TM gap above band 2 of a rectangular photonic crystal of round rods, with plane group p2mg

Light in the plane of an infinite crystal obeys −∇²E = (2πν)² εE, for the field perpendicular to the plane, where ν is 1 over the vacuum wavelength. The cell is spanned by perpendicular vectors of lengths 1 and 0.8. With centres in fractional coordinates, ε = 16 in discs of radius 0.13 centred at (1/4, 0.35) and (3/4, 0.65); and ε = 1 elsewhere. Bound max ν₂(k) and min ν₃(k) over the Brillouin zone.

Bounds, including that on |k|, are rounded outwards (lower ones down, upper ones up). So are the percentages that bound gap/midgap, which come from the printed bounds on ν.

Wave vectors are listed in the reciprocal basis, so exp(2πi G·r) is periodic for integers G = (h, j), and |G|² = h² + 1.5625j². The discs fill f = 2×π×0.13²/0.8 ≈ 0.1327 of the cell. So ε has mean 2.991 and Fourier coefficients 15 × f F S, where F = 2J₁(x)/x at x = 2π|G| × radius, and S is the mean of exp(−2πi G·r) over the centres. These are the first few, with each entry calculated from unrounded values:

G | G² | x | F | S | coefficient
(1, 0) | 1 | 0.82 | 0.919 | 0 | 0
(0, 1) | 1.5625 | 1.02 | 0.875 | −0.588 | −1.024
(1, 1) | 2.5625 | 1.31 | 0.801 | −0.809 | −1.290
(2, 0) | 4 | 1.63 | 0.702 | −1 | −1.397
(2, 1) | 5.5625 | 1.93 | 0.603 | 0.588 | 0.705
(0, 2) | 6.25 | 2.04 | 0.562 | −0.309 | −0.346
(1, 2) | 7.25 | 2.20 | 0.506 | 0.951 | 0.957

Write [g] for a function's matrix in the kept plane waves. Ritz's method, with [ε], gives upper bounds. By Cauchy–Schwarz, multiplication by a positive g is at least the operator that is [1/g]⁻¹ on those waves and 0 on the rest. Apply that to g = c − ε, with a constant c > 16. The omitted waves then decouple and see ε = c. So replacing [ε] by c − [1/g]⁻¹ gives lower bounds, so long as each omitted wave has |k + G|² ≥ cν².

Symmetry and time reversal leave 1/4 of the zone, a quadrilateral with corners Γ = (0, 0), X = (1/2, 0), Y = (0, 1/2) and S = (1/2, 1/2). There |k| ≤ 0.8004, so c = (least omitted |G| − 0.8004)²/0.73², rounded down, serves up to ν = 0.73. Where a coarse search puts the edges:

waves | next G² | c | ν₂ at Γ | ν₃ at (1/4, 1/2) | time
15 | 6.25 | 5.42 | ≤ 0.392, no lower bound | ≤ 0.640, no lower bound | 3 ms
47 | 18.0625 | 22.3 | [0.358, 0.380] | [0.541, 0.601] | 6 ms
133 | 55.0625 | 82.2 | [0.3766, 0.3789] | [0.5859, 0.5911] | 25 ms
353 | 140.5625 | 229 | [0.37824, 0.37870] | [0.58931, 0.59032] | 0.2 s

With 353 waves, the symmetry points and corners have:

k | vacuum ν² | ν₂ | ν₃
Γ | 0, 1 (×2) | [0.378, 0.379] | [0.653, 0.655]
X | 1/4 (×2), 29/16 (×4) | [0.263, 0.265] | [0.683, 0.685]
Y | 0.39 (×2), 1.39 (×4) | [0.346, 0.347] | [0.598, 0.599]
S | 0.64 (×4) | [0.332, 0.333] | [0.609, 0.611]

The quadratic form is convex in k. So on a triangle, the top Ritz value in the centre's two lowest states is greatest at a corner, and bounds ν₂ from above. Five triangles give ν₂ ≤ 0.4033:

corners | its ν there
Γ, Y, (1/4, 1/4) | 0.4033, 0.3835, 0.3689
Γ, (1/4, 0), (1/4, 1/4) | 0.3959, 0.3549, 0.3634
(1/4, 0), X, (1/4, 1/4) | 0.3523, 0.2812, 0.3710
(1/4, 1/4), Y, S | 0.3763, 0.3735, 0.3728
(1/4, 1/4), X, S | 0.3683, 0.2895, 0.3878

For ν₃, take the lower-bound form, replace it by its tangent in k at the centre, and add a large penalty, of rank two, on its own two lowest states there. The least eigenvalue is then at most ν₃², and concave in k, so it's least at a corner. Five triangles give ν₃ ≥ 0.5484:

corners | its ν there
Γ, (0, 1/4), (1/4, 1/4) | 0.6411, 0.6399, 0.6179
Γ, X, (1/4, 1/4) | 0.6235, 0.6538, 0.6163
(0, 1/4), Y, (1/4, 1/4) | 0.6390, 0.5647, 0.6107
(1/4, 1/4), Y, S | 0.6078, 0.5607, 0.5660
(1/4, 1/4), X, S | 0.6188, 0.6546, 0.5484

Now bisect the worst cell repeatedly, each half keeping its parent's bound if that is better.

triangles | max ν₂ ≤ | min ν₃ ≥ | gap/midgap ≥ | time
2 + 2 | 0.4310 | 0.4964 | 14.1% | 0.1 s
5 + 5 | 0.4033 | 0.5484 | 30.4% | 0.4 s
20 + 20 | 0.3799 | 0.5845 | 42.4% | 1.9 s
80 + 80 | 0.3787 | 0.5892 | 43.4% | 8.4 s

So 0.3787 < ν < 0.5892 has no TM mode. Conversely ν₂ ≥ 0.37824 at Γ and ν₃ ≤ 0.59032 at (1/4, 1/2), which encloses both edges and limits the ratio to 43.8%. Before rounding, the cutoff's uncertainty in those two levels makes up 94% of the enclosures' combined width. Those two Ritz states hold 95% and 59% of their electric energy where ε = 16.

TE modes fill this gap: band 1 runs from 0 at Γ to above 0.623 at S.

With 147 waves and other sizes:

radius | max ν₂ | min ν₃
0.115 | [0.402, 0.407] | [0.632, 0.640]
0.125 | [0.383, 0.388] | [0.599, 0.608]
0.135 | [0.368, 0.372] | [0.567, 0.575]
0.145 | [0.354, 0.358] | [0.535, 0.544]

Raising ε anywhere lowers every frequency, so 0.407 < ν < 0.535 stays free of TM modes even if each radius errs independently by up to 0.015.